Stability against breakup of charges (+2, −2, −1, +1) of masses (10, 5, 1.5, 1) in a plane

Four point charges move in a continuous plane, with H = Σ pᵢ²/2mᵢ + Σᵢ<ⱼ qᵢqⱼ/rᵢⱼ and ħ = 1. Particles 1 to 4 have charges +2, −2, −1, +1 and masses 10, 5, 1.5, 1. E is the bottom of the spectrum, at zero total momentum. Labels such as 12 name groups of particles. Is there a bound state, and by how much?

All bounds are rounded outwards (lower ones down, upper ones up). Percentages come from the printed numbers and, except the first trial function's, are rounded down.

By the HVZ theorem the continuum starts at the lowest breakup into two fragments. A trial energy proves binding only against lower bounds on those. A fragment with no attraction counts as 0, and a pair with attraction −g/r and ν = 1/mᵢ + 1/mⱼ has −2g²/ν. Triples are bounded below by a verified local energy (Barta) or by their pairs. Upper bounds come from Gaussians or from their own breakups. Rounded outwards:
12: g = 4, ν = 0.3, energy [−106.66667, −106.66666]
13: g = 2, ν = 23/30, energy [−10.43479, −10.43478]
24: g = 2, ν = 1.2, energy [−6.66667, −6.66666]
34: g = 1, ν = 5/3, energy −1.2
123: [−106.91456, −106.66666], not shown to be below its pair 12
124: [−106.89536, −106.66666], not shown to be below its pair 12
134: [−10.45008, −10.43478], not shown to be below its pair 13
234: [−6.67840, −6.66666], not shown to be below its pair 24

The breakups are:
fragments | their charges | energy
12 + 34 | 0, 0 | [−107.86667, −107.86666]
124 + 3 | +1, −1 | [−106.89536, −106.66666]
123 + 4 | −1, +1 | [−106.91456, −106.66666]
13 + 24 | +1, −1 | [−17.10146, −17.10144]
134 + 2 | +2, −2 | [−10.45008, −10.43478]
234 + 1 | −2, +2 | [−6.67840, −6.66666]
14 + 23 | +3, −3 | 0
The lowest is 12 + 34.

A first trial function is exp(−Σ aᵢⱼrᵢⱼ²), with a₁₂ = 280, a₁₃ = 0.072, a₂₄ = 0.029, a₃₄ = 0.54 and the rest zero. Its kinetic energy is Σaν ≈ (280 × 0.3 + 0.072 × 23/30 + 0.029 × 1.2 + 0.54 × 5/3) ≈ 85.0. Each ⟨1/r⟩ is √(2π/Ω), where Ω is the pair's resistance in a network of conductances aᵢⱼ: Ω₁₂ = 0.003571, Ω₁₃ = 10.05, Ω₁₄ = 10.81, Ω₂₃ = 10.05, Ω₂₄ = 10.81, Ω₃₄ = 1.784. The potential energy is −4 × 41.95 − 2 × 0.7907 + 2 × 0.7624 + 2 × 0.7907 − 2 × 0.7624 − 1.877 ≈ −169.7. The total, about −84.7, is 21% short of −107.86667.

Sums of such Gaussians, with every aᵢⱼ locally optimized as a random search adds terms, under a growing cap on their widths, give in ball arithmetic the upper bounds U. Margins are relative, and rounded down.
Gaussians | U | margin below −107.86667 | seconds
1 | −84.715 | −21.5% | 0.04
3 | −106.173 | −1.58% | 0.1
8 | −107.688 | −0.166% | 0.4
20 | −107.85508 | −0.0108% | 0.9
60 | −107.86633 | −3.16×10⁻⁴% | 2.0
200 | −107.86629 | −3.53×10⁻⁴% | 5.5

The best U stays 3.3×10⁻⁴ above the fragments' upper bound, with ⟨r₂₄⟩ = 20 in the last trial state. So no binding is found, though these bounds don't exclude it. A separate splitting of H into triples gives E ≥ −108.33, so the binding energy is at most 0.464.